A strict-correlation bound on the ground state of two electrons hopping on 6 sites of a square lattice

A finite lattice model has two spin-polarized electrons, at most one per site. The sites are A (1,0), B (1,1), C (2,1), D (0,2), E (1,2), F (0,3):

    A
    B C
  D E
  F

The Coulomb pair energy 36/r is rounded to w = 36, 25, 18, 16, 13, 11 at squared distances r² = 1, 2, 4, 5, 8, 10. A uniform field, adding 11 per unit of the first coordinate, gives the rounded site energies v = A 11, B 11, C 22, D 0, E 11, F 0. With n_i counting the particles on site i, the Hamiltonian is Ĥ = T + Σ v_i n_i + W, where W is the total repulsion and T hops with amplitude −t = −3 along the bonds AB, BC, BE, DE, DF. E₀ is its lowest eigenvalue.

Bounds are rounded outwards (lower ones down, upper ones up). Gaps come from the printed numbers.

The pair energies are
   B  C  D  E  F
A 36 25 16 18 11
B    36 25 36 16
C       16 25 13
D          36 36
E             25

Upper bounds. Without hopping, the best configuration (list of occupied sites) is AF, with repulsion 11 and site energy 11, so E₀ ≤ 22. A trial vector from diagonalizing 15 states gives E₀ ≤ 18.998, with ⟨n⟩ = A 0.78, B 0.20, C 0.01, D 0.17, E 0.01, F 0.83. Gaps are relative to the 3.002 that hopping gains.

Lower bounds. For any potential u, Ĥ = (T + Σ (v_i + u_i) n_i) + (W − Σ u_i n_i). The first part describes free fermions, and is at least the sum of its lowest filled levels, which are rounded down here. The second is classical, and is at least its minimum over the 15 configurations.
1. Take u = 0. The filled levels sum to −3.348 + 2.444 = −0.904. The classical minimum is 11, at AF. So E₀ ≥ 10.096 (gap 297%).
2. Take u = −v, which leaves bare hopping. The filled levels sum to −5.707 − 3.527 = −9.234. The classical minimum is 11 + 11 = 22, at AF. So E₀ ≥ 12.766 (gap 208%).
3. Take the mean field of the trial occupations, Σ_{j≠i} w_ij ⟨n_j⟩, rounded and shifted: u = (1, 28, 22, 30, 30, 0). The filled levels sum to −0.300 + 11.663 = 11.363. The classical minimum is 16 − 52 = −36, at CD. So E₀ ≥ −24.637 (gap 1454%).
4. Maximize over u, which is Kohn–Sham theory with the strictly correlated functional, and round: u = (0, 5, 0, 12, 14, 7). The filled levels sum to 5.502 + 9.316 = 14.818. The classical minimum is 16 − 12 = 4, at AD (tied with AE, AF, BF, CD and EF). So E₀ ≥ 18.818 (gap 6.0%).

Before u is rounded, mixtures of the free ground states and of the classical minima share one density, A 0.74, B 0.23, C 0.01, D 0.20, E 0.02, F 0.80 (uncertified). The determinant of the filled levels is itself a trial state, with energy at most 19.2. The gap of 0.180 has two sources: the trial vector lies 0.058 above step 4's sum of levels and 0.122 above its classical minimum. Eight of the vector's likeliest configurations are
configuration | repulsion W | Σu | W − Σu above its minimum | probability
AF | 11 | 7 | 0 | 0.636
BF | 16 | 12 | 0 | 0.176
AD | 16 | 12 | 0 | 0.143
BD | 25 | 17 | 4 | 0.024
CF | 13 | 7 | 2 | 0.0074
EF | 25 | 21 | 0 | 0.0066
AE | 18 | 14 | 0 | 0.0033
CD | 16 | 12 | 0 | 0.0015

Changing the hopping, with u optimized anew and each gap relative to that hopping's gain:
t | E₀ ≥, with u = 0 | E₀ ≥, best u | E₀ ≤ | gap
1 | 10.9 | 21.60682 | 21.61142 | 1.2%
2 | 10.6 | 20.495 | 20.550 | 3.8%
3 | 10.0 | 18.818 | 18.998 | 6.0%
8 | −0.6 | 6.46 | 7.53 | 7.4%
20 | −36.4 | −28.28 | −26.76 | 3.1%
80 | −220.2 | −211.37 | −209.47 | 0.82%